One electron on the bare nuclei of C₇H₅N (SMILES C#Cc1ccccn1)

The 13 nuclei of C₇H₅N are fixed by this idealized Z-matrix, in bohr and degrees:
C1
C2 C1 2.25
C3 C2 2.7 C1 180
C4 C3 2.6 C2 121
C5 C4 2.65 C3 118 C2 180
C6 C5 2.65 C4 119 C3 0
C7 C6 2.6 C5 118 C4 0
N8 C7 2.55 C6 124 C5 0
H9 C1 2 C2 180
H10 C4 2.05 C3 121 C2 0
H11 C5 2.05 C4 120 C3 180
H12 C6 2.05 C5 121 C4 180
H13 C7 2.05 C6 121 C5 180
One nonrelativistic electron in ℝ³ has H = −½Δ − Σ Zᵢ/rᵢ in atomic units. We enclose the deepest levels of this ion, C₇H₅N⁵³⁺.

Bounds are rounded outwards (lower ones down, upper ones up). Percentages come from the printed numbers.

Near a nucleus Z, the other 12 attract by Φ + U₁ + U₂ + …, where the multipole Uₗ has the angular mean square (Mₗrˡ)²/(2l+1), so M₁ is the field. Its 1s level should be near e = −Z²/2 − Φ. Distances are shown rounded, but all sums use them unrounded.
C1: Φ = 6/2.25 + 6/4.95 + 6/6.67 + 6/9.18 + 6/10.1 + 6/8.90 + 7/6.45 + 1/2 + 1/6.68 + 1/10.7 + 1/12.1 + 1/10.3 ≈ 8.708, so e ≈ −26.708. The fields, 1.2 from C2, 0.25 from H9, 0.24 from C3, 0.17 from N8 and 8 more, combine to M₁ = 1.71; M₂ = 0.763 and M₃ = 0.188.
C2: Φ = 6/2.25 + 6/2.7 + 6/4.61 + 6/7.005 + 6/7.85 + 6/6.76 + 7/4.42 + 1/4.25 + 1/5.08 + 1/8.68 + 1/9.90 + 1/8.31 ≈ 11.051, so e ≈ −29.051. The fields, 1.2 from C1, 0.82 from C3, 0.36 from N8, 0.28 from C4 and 8 more, combine to M₁ = 0.531; M₂ = 0.980 and M₃ = 0.111.
C3: Φ = 6/4.95 + 6/2.7 + 6/2.6 + 6/4.50 + 6/5.16 + 6/4.34 + 7/2.54 + 1/6.95 + 1/4.06 + 1/6.37 + 1/7.20 + 1/6.15 ≈ 13.224, so e ≈ −31.224. The fields, 1.1 from N8, 0.89 from C4, 0.82 from C2, 0.32 from C7 and 8 more, combine to M₁ = 0.677; M₂ = 0.668 and M₃ = 0.329.
C4: Φ = 6/6.67 + 6/4.61 + 6/2.6 + 6/2.65 + 6/4.57 + 6/5.16 + 7/4.54 + 1/8.58 + 1/2.05 + 1/4.08 + 1/6.44 + 1/7.20 ≈ 11.934, so e ≈ −29.934. The fields, 0.89 from C3, 0.85 from C5, 0.34 from N8, 0.29 from C6 and 8 more, combine to M₁ = 1.51; M₂ = 0.554 and M₃ = 0.248.
C5: Φ = 6/9.18 + 6/7.005 + 2×6/4.50 + 2×6/2.65 + 7/5.27 + 1/11.1 + 2×1/4.10 + 1/2.05 + 1/6.39 ≈ 11.254, so e ≈ −29.254. The fields, 0.85 from C4, 0.85 from C6, 0.30 from C3, 0.30 from C7 and 8 more, combine to M₁ = 1.59; M₂ = 0.508 and M₃ = 0.240.
C6: Φ = 6/10.1 + 6/7.85 + 6/5.16 + 6/4.57 + 6/2.65 + 6/2.6 + 7/4.55 + 1/12.1 + 1/6.44 + 1/4.10 + 1/2.05 + 1/4.06 ≈ 11.163, so e ≈ −29.163. The fields, 0.89 from C7, 0.85 from C5, 0.34 from N8, 0.29 from C4 and 8 more, combine to M₁ = 1.62; M₂ = 0.514 and M₃ = 0.248.
C7: Φ = 6/8.90 + 6/6.76 + 6/4.34 + 6/5.16 + 6/4.50 + 6/2.6 + 7/2.55 + 1/10.8 + 1/7.20 + 1/6.38 + 1/4.06 + 1/2.05 ≈ 11.617, so e ≈ −29.617. The fields, 1.1 from N8, 0.89 from C6, 0.32 from C3, 0.30 from C5 and 8 more, combine to M₁ = 1.65; M₂ = 0.591 and M₃ = 0.285.
N8: Φ = 6/6.45 + 6/4.42 + 6/2.54 + 6/4.54 + 6/5.27 + 6/4.55 + 6/2.55 + 1/8.35 + 1/6.38 + 1/7.32 + 1/6.39 + 1/3.89 ≈ 11.605, so e ≈ −36.105. The fields, 0.93 from C3, 0.92 from C7, 0.31 from C2, 0.29 from C4 and 8 more, combine to M₁ = 1.75; M₂ = 0.583 and M₃ = 0.244.

Cutting space into disjoint balls and their exterior, with Neumann conditions, lowers every level. For a nucleus alone in a ball of radius d, the slopes of hydrogen's regular s and p solutions at Zd give floors, in units of Z²: N (d = 0.8) has its first two levels above −0.503×49 and −0.181×49; C (d = 0.9) has its first two levels above −0.504×36 and −0.183×36; H (d = 0.6) has no level under −2.557. In C3's ball the others attract by at most Σ Z/(distance − 0.9) ≈ 6/4.05 + 6/1.8 + 6/1.7 + 6/3.60 + 6/4.26 + 6/3.44 + 7/1.64 + 1/6.05 + 1/3.16 + 1/5.47 + 1/6.30 + 1/5.25, which rounds up to 18.5. The exterior's potential is harmonic, so it is lowest on some ball's surface. For each ball, here are that attraction, the floors under its first two levels, and the floor under the potential on its surface.
ball | others | first | second | surface
C1 | 11.8 | −30.0 | −18.4 | −18.5
C2 | 15.2 | −33.4 | −21.8 | −21.9
C3 | 18.5 | −36.7 | −25.1 | −25.2
C4 | 16.3 | −34.5 | −22.9 | −23.0
C5, C6 | 15.3 | −33.5 | −21.9 | −22.0
C7 | 16.0 | −34.2 | −22.6 | −22.7
N8 | 15.2 | −39.9 | −24.1 | −24.0
H10 (the worst H) | 13.7 | −16.3 | – | −15.4
So at most 8 levels lie under ρ = −25.2, set by C3's surface, and the ground energy is at least −39.9, against −1458 for the united atom.

With that count, Temple's lower bound lies about σ²/(−25.2 − e) under the energy of a trial function with variance σ². A plain 1s has σ² ≈ M₁²/Z² + 9M₂²/2Z⁴ + 45M₃²/Z⁶. The factor 1 + Σ Uₗ(1/(lZ²) + r/((l+1)Z)), over l ≤ L, cancels those multipoles and gains about 9M₁²/4Z⁴ + 15M₂²/2Z⁶ + 525M₃²/8Z⁸.
C1: σ² ≈ 1.71²/36 + 0.763²/288 + 0.188²/1037 ≈ 0.083, and with every remainder bounded it is at most 0.084, costing 0.084/1.51 = 0.056. Polarizing gains 0.0051 + 9.4×10⁻⁵ + 1.4×10⁻⁶, and leaves σ² ≤ 0.0033, 0.00040, 0.00032 for L = 1, 2, 3.
C2: σ² ≈ 0.531²/36 + 0.980²/288 + 0.111²/1037 ≈ 0.011, and with every remainder bounded it is at most 0.012, costing 0.012/3.85 = 0.0031. Polarizing gains 0.00049 + 0.00015 + 4.8×10⁻⁷, and leaves σ² ≤ 0.0036, 4.1×10⁻⁵, 3.9×10⁻⁵ for L = 1, 2, 3.
C3: σ² ≈ 0.677²/36 + 0.668²/288 + 0.329²/1037 ≈ 0.014, and with every remainder bounded it is at most 0.015, costing 0.015/6.02 = 0.0025. Polarizing gains 0.00080 + 7.2×10⁻⁵ + 4.2×10⁻⁶, and leaves σ² ≤ 0.0018, 0.00014, 2.0×10⁻⁵ for L = 1, 2, 3.
C4: σ² ≈ 1.51²/36 + 0.554²/288 + 0.248²/1037 ≈ 0.064, and with every remainder bounded it is at most 0.066, costing 0.066/4.73 = 0.014. Polarizing gains 0.0040 + 4.9×10⁻⁵ + 2.4×10⁻⁶, and leaves σ² ≤ 0.0015, 0.00023, 0.00015 for L = 1, 2, 3.
C5: σ² ≈ 1.59²/36 + 0.508²/288 + 0.240²/1037 ≈ 0.071, and with every remainder bounded it is at most 0.072, costing 0.072/4.05 = 0.018. Polarizing gains 0.0044 + 4.1×10⁻⁵ + 2.3×10⁻⁶, and leaves σ² ≤ 0.0014, 0.00024, 0.00017 for L = 1, 2, 3.
C6: σ² ≈ 1.62²/36 + 0.514²/288 + 0.248²/1037 ≈ 0.074, and with every remainder bounded it is at most 0.075, costing 0.075/3.96 = 0.019. Polarizing gains 0.0046 + 4.2×10⁻⁵ + 2.4×10⁻⁶, and leaves σ² ≤ 0.0014, 0.00026, 0.00019 for L = 1, 2, 3.
C7: σ² ≈ 1.65²/36 + 0.591²/288 + 0.285²/1037 ≈ 0.077, and with every remainder bounded it is at most 0.078, costing 0.078/4.42 = 0.018. Polarizing gains 0.0047 + 5.6×10⁻⁵ + 3.2×10⁻⁶, and leaves σ² ≤ 0.0018, 0.00032, 0.00021 for L = 1, 2, 3.
N8: σ² ≈ 1.75²/49 + 0.583²/534 + 0.244²/2614 ≈ 0.063, and with every remainder bounded it is at most 0.063, costing 0.063/10.9 = 0.0058. Polarizing gains 0.0029 + 2.2×10⁻⁵ + 6.8×10⁻⁷, and leaves σ² ≤ 0.00076, 9.7×10⁻⁵, 6.5×10⁻⁵ for L = 1, 2, 3.

Lehmann's method treats the 8 functions together: if (H−λ)(H−ρ) is negative on the span of m of them, m levels lie between λ and ρ. Terms between sites are bounded by Cauchy–Schwarz. This and Ritz's upper bounds take 1.4 s of interval arithmetic. The table has each level's enclosure without polarization, its widths before rounding as L grows, and the best enclosure.
level | near | L=0 | widths at L=1, 2, 3 | best | width/Φ
1 | N8 | [−36.1111, −36.1052] | 7×10⁻⁵, 8×10⁻⁶, 5×10⁻⁶ | [−36.108130, −36.108123] | 6×10⁻⁵%
2 | C3 | [−31.2260, −31.2235] | 0.0003, 2×10⁻⁵, 4×10⁻⁶ | [−31.224386, −31.224381] | 4×10⁻⁵%
3 | C4 | [−29.948, −29.933] | 0.0003, 5×10⁻⁵, 3×10⁻⁵ | [−29.93773, −29.93769] | 0.0003%
4 | C7 | [−29.635, −29.616] | 0.0004, 7×10⁻⁵, 5×10⁻⁵ | [−29.62171, −29.62166] | 0.0004%
5 | C5 | [−29.272, −29.254] | 0.0003, 7×10⁻⁵, 5×10⁻⁵ | [−29.25864, −29.25858] | 0.0005%
6 | C6 | [−29.182, −29.163] | 0.0004, 7×10⁻⁵, 5×10⁻⁵ | [−29.16769, −29.16762] | 0.0006%
7 | C2 | [−29.0536, −29.0506] | 0.0009, 1×10⁻⁵, 1×10⁻⁵ | [−29.05129, −29.05126] | 0.0003%
8 | C1 | [−26.764, −26.707] | 0.002, 0.0003, 0.0002 | [−26.7134, −26.7131] | 0.003%

The C levels spread over at least 4.51, from C3 up to C1. To more digits C1's e is in [−26.7079633, −26.7079632], so level 8 lies between 0.00513 and 0.00544 below it. The balls' −39.9 was 11% too low.